The order of the low levels of LiHe₂⁵⁺ (isosceles triangle with apex angle 30°, R = 1 bohr)

Two electrons move in the continuum around fixed nuclei: He(1) and He(2) are each a distance R from Li, at an angle of 30°, where R = 1. In atomic units Ĥ = h₁ + h₂ + 1/r₁₂, with h = −∇²/2 − 2/r_He(1) − 3/r_Li − 2/r_He(2). Energies omit the nuclear repulsion, 4/0.5176 + 2·6/1 ≈ 19.73. The point group is C2v, with He(1) at (0, 0.26, −0.41), Li at (0, 0, 0.55) and He(2) at (0, −0.26, −0.41). Levels are numbered 1¹A₁, 2¹A₁, … in each sector. How much of their order can be proved?

Bounds are rounded outwards (lower ones down, upper ones up). Gaps come from the printed numbers.

The states of h below −2.09 are counted by the eigenvalues above 1 of its Birman–Schwinger kernel. Expanding that in 1518 Sturmians, with a bound on the rest, shows that eigenvalue number 14 is at most 0.942, so there are only 13: 6×a₁ + 3×b₂ + 3×b₁ + a₂. Gaussian orbitals |i⟩ approximate those, and 3×a₁ + 2×b₂ + 2×b₁ more allow for correlation. Bounds on their residuals prove h ≥ Σ eᵢ|i⟩⟨i| − 2.09(1 − P), where P projects on all 20. These are the main ones used below, with their radius about the centre of charge, their mean inverse distance from each kind of centre (which shows where they sit) and their e:

orbital | √⟨r²⟩ | ⟨1/r_He(1)⟩ | ⟨1/r_Li⟩ | e
1a₁ | 0.635 | 1.88 | 1.95 | −9.446
2a₁ | 0.783 | 1.65 | 2.31 | −7.298
1b₂ | 0.994 | 1.42 | 1.00 | −4.920
1b₁ | 1.10 | 1.06 | 1.01 | −4.427
3a₁ | 1.6 | 0.87 | 0.81 | −3.591
4a₁ | 1.4 | 0.92 | 1.00 | −3.110
2b₂ | 1.5 | 0.86 | 0.89 | −2.931
5a₁ | 1.9 | 0.70 | 0.81 | −2.810

Without repulsion a configuration has its bare energy, the sum of its e. A state with an electron outside P is only known to lie above −9.446 − 2.09 = −11.536, a ceiling on every bound from these orbitals. Bazley's projection restores part of the repulsion: by Cauchy–Schwarz, 1/r₁₂ is at least the operator that is (Q r₁₂ Q)⁻¹ on a set Q of configurations and 0 elsewhere, so that replacement lowers every level. Here Q holds all 400 products, and the true Ĥ in the same space gives upper bounds (15 s). Each gap is relative to the level's distance below the one-electron ion at −9.445.

level | leading configuration (uncertified) | its bare energy | lower | upper | gap
1¹A₁ | (1a₁)² 98% | −9.446 − 9.446 = −18.892 | −17.473 | −17.391 | 1.0%
1³A₁ | 1a₁ 2a₁ over 99% | −9.446 − 7.298 = −16.744 | −15.784 | −15.765 | 0.30%
2¹A₁ | 1a₁ 2a₁ 97% | −9.446 − 7.298 = −16.744 | −15.096 | −14.934 | 3.0%
1³B₂ | 1a₁ 1b₂ 99% | −9.446 − 4.920 = −14.366 | −13.438 | −13.408 | 0.76%
3¹A₁ | (2a₁)² 94% | −7.298 − 7.298 = −14.596 | −13.306 | −13.180 | 3.4%
1¹B₂ | 1a₁ 1b₂ 97% | −9.446 − 4.920 = −14.366 | −13.230 | −13.137 | 2.5%
1³B₁ | 1a₁ 1b₁ 99% | −9.446 − 4.427 = −13.873 | −12.993 | −12.966 | 0.77%
1¹B₁ | 1a₁ 1b₁ 97% | −9.446 − 4.427 = −13.873 | −12.853 | −12.783 | 2.1%
2³A₁ | 1a₁ 3a₁ 99% | −9.446 − 3.591 = −13.037 | −12.345 | −12.323 | 0.76%
4¹A₁ | 1a₁ 3a₁ 97% | −9.446 − 3.591 = −13.037 | −12.260 | −12.199 | 2.2%
3³A₁ | 1a₁ 4a₁ 88% | −9.446 − 3.110 = −12.556 | −11.814 | −11.762 | 2.2%
5¹A₁ | 1a₁ 4a₁ 70% | −9.446 − 3.110 = −12.556 | −11.755 | −11.654 | 4.6%
2¹B₂ | 1a₁ 2b₂ 82% | −9.446 − 2.931 = −12.377 | −11.695 | −11.651 | 2.0%
2³B₂ | 1a₁ 2b₂ 95% | −9.446 − 2.931 = −12.377 | −11.676 | −11.622 | 2.5%
4³A₁ | 1a₁ 5a₁ 88% | −9.446 − 2.810 = −12.256 | −11.649 | −11.613 | 1.7%

The same calculation puts every other level at −11.608 or above, so exactly 8·1 + 7·3 = 29 states lie lower, counting each level's spin and spatial degeneracy. The proved order is 1¹A₁ < 1³A₁ < 2¹A₁ < 1³B₂ < {3¹A₁, 1¹B₂} < 1³B₁ < 1¹B₁ < 2³A₁ < 4¹A₁ < 3³A₁ < {5¹A₁, 2¹B₂, 2³B₂, 4³A₁}, with chains of overlapping enclosures in braces. Within braces, 5¹A₁ and 2¹B₂ lie below 4³A₁. Repulsion puts 1³B₂ below 3¹A₁, although 1a₁ 1b₂ starts 0.230 above (2a₁)².

Separate Temple–Lehmann bounds with correlated Gaussians narrow 1¹A₁ to [−17.3973882, −17.3973557], 1³A₁ to [−15.7662278, −15.7662042], 2¹A₁ to [−14.94839, −14.94814] and 1³B₂ to [−13.412226, −13.411980].

Where one configuration makes up at least half of both a triplet and a singlet of the same symmetry, the best of these enclosures test Hund's rule. The means are those of the pure configuration in each spin:

configuration | levels | ⟨r₁₂⟩ | ⟨1/r₁₂⟩ | singlet − triplet | lower level
1a₁ 2a₁ | 1³A₁, 2¹A₁ | 1.14, 0.699 | 0.992, 1.92 | [0.8178142, 0.8180878] | triplet
1a₁ 1b₂ | 1³B₂, 1¹B₂ | 1.18, 0.996 | 0.982, 1.32 | [0.181980, 0.275226] | triplet
1a₁ 1b₁ | 1³B₁, 1¹B₁ | 1.25, 1.10 | 0.933, 1.17 | [0.113, 0.210] | triplet
1a₁ 3a₁ | 2³A₁, 4¹A₁ | 1.58, 1.55 | 0.736, 0.893 | [0.063, 0.146] | triplet
1a₁ 4a₁ | 3³A₁, 5¹A₁ | 1.45, 1.43 | 0.826, 0.938 | [0.007, 0.160] | triplet
1a₁ 2b₂ | 2³B₂, 2¹B₂ | 1.52, 1.50 | 0.785, 0.864 | [−0.073, 0.025] | undecided